Sharing the kinetic energy among the terms of the potential −2/r^(3/2) + r²

In the continuum in three dimensions, H = −∇² + V(r) (ħ = 1, mass ½), with V(r) = −2/r^(3/2) + r². Bound the lowest level E for ℓ = 0, ℓ = 1 and ℓ = 3 by splitting H into two one-term problems. Errors, in brackets, are relative to the kinetic energy.

Bounds are rounded outwards (lower ones down, upper ones up), and the scaled levels ε are rounded down. Errors come from the printed numbers.

Give each term a share x of T = −∇². The lowest level of a sum is at least the sum of the lowest levels, which by scaling are 16ε/x³ for −2/r^(3/2) and √x ε for r². Each ε is the level for coefficients of unit size. It depends on λ, where the centrifugal term is (λ² − ¼)/r². For r², ε = 2 + 2λ. Validated node counts bound ε from below in the other cases. The best shares make ⟨T⟩ equal in the pieces' own ground states. Next, λ²/r² can have its own shares y, so that a piece's kinetic part is proportional to x(−d²/dr² − 1/(4r²)) + yλ²/r², and its own λ is λ√(y/x). The best y make the pieces agree on ⟨1/r²⟩ too. Moments are uncertified, as is a piece's slack, which is its energy in the true state minus its lowest level. Errors are measured from the middle of the true level's interval.

For ℓ = 0, λ = 0.5, and the true level has −4.4960 < E < −4.4959, ⟨T⟩ ≈ 15.3 and ⟨1/r²⟩ ≈ 36.6. With ε = −0.29863 and 3, equal shares give −38.225 + 2.121, or E ≥ −36.2 (207%), and ⟨T⟩ ≈ 229 and 2.12. Shares 0.9899 and 0.0101 give −4.926 + 0.301, or E ≥ −4.63 (0.88%), with ⟨T⟩ ≈ 14.9 and 14.9, and ⟨1/r²⟩ ≈ 36.0 and 19.9. With both kinds of share:
term | x | y | own λ | ε | level | ⟨1/r²⟩ | share of slack
−2/r^(3/2) | 0.973 | 0.99694 | 0.50611 | −0.285758 | −4.9634 | 36.2 | 11%
r² | 0.027 | 0.00306 | 0.16833 | 2.33665 | 0.3840 | 36.1 | 89%
This sums to E ≥ −4.580 (0.55%), so y removes 37% of the error. The radial function exp(−½r/b) has ⟨H⟩ ≈ 0.25/b² − 0.886227/b^(3/2) + 12b². At b = 0.137 that is 13.320 − 17.477 + 0.225, so E ≤ −3.93 (3.7%). The radial function exp(−½(r/b)^0.72) has ⟨H⟩ ≈ 0.05141468/b² − 0.279595/b^(3/2) + 87.3961b². At b = 0.0578 that is 15.3897 − 20.1204 + 0.2920, so E ≤ −4.438 (0.38%).

For ℓ = 1, λ = 1.5, and the true level has 3.42598 < E < 3.42599, ⟨T⟩ ≈ 3.30 and ⟨1/r²⟩ ≈ 0.986. With ε = −0.00265371 and 5, equal shares give −0.340 + 3.536, or E ≥ 3.19 (7.2%), and ⟨T⟩ ≈ 2.04 and 3.54. Shares 0.442 and 0.558 give −0.492 + 3.735, or E ≥ 3.24 (5.6%), with ⟨T⟩ ≈ 3.34 and 3.35, and ⟨1/r²⟩ ≈ 1.21 and 0.892. With both kinds of share:
term | x | y | own λ | ε | level | ⟨1/r²⟩
−2/r^(3/2) | 0.13 | 0.553 | 3.0937 | −0.0000632199 | −0.4604 | 0.998
r² | 0.87 | 0.447 | 1.0752 | 4.15038 | 3.8712 | 0.997
This sums to E ≥ 3.410 (0.48%), so y removes 91% of the error. The radial function r exp(−½(r/b)^1.6) has ⟨H⟩ ≈ 1.46107/b² − 0.972198/b^(3/2) + 4.35167b². At b = 0.668 that is 3.27430 − 1.78070 + 1.94182, so E ≤ 3.4355 (0.29%).

For ℓ = 3, λ = 3.5, and the true level has 8.216546 < E < 8.216547, ⟨T⟩ ≈ 4.82 and ⟨1/r²⟩ ≈ 0.310. With ε = −0.000032362 and 9, equal shares give −0.0041 + 6.3640, or E ≥ 6.35 (39%), and ⟨T⟩ ≈ 0.0249 and 6.36. Shares 0.134 and 0.866 give −0.2152 + 8.3753, or E ≥ 8.160 (1.2%), with ⟨T⟩ ≈ 4.82 and 4.84, and ⟨1/r²⟩ ≈ 0.358 and 0.307. With both kinds of share:
term | x | y | own λ | ε | level | ⟨1/r²⟩
−2/r^(3/2) | 0.022 | 0.154 | 9.2601 | −0.000000133698 | −0.20090 | 0.308
r² | 0.978 | 0.846 | 3.2552 | 8.51049 | 8.41635 | 0.311
This sums to E ≥ 8.2154 (0.024%), so y removes 98% of the error. The radial function r³ exp(−½(r/b)^1.9) has ⟨H⟩ ≈ 3.91896/b² − 0.690504/b^(3/2) + 5.169914b². At b = 0.902 that is 4.816790 − 0.806040 + 4.206263, so E ≤ 8.21702 (0.0098%).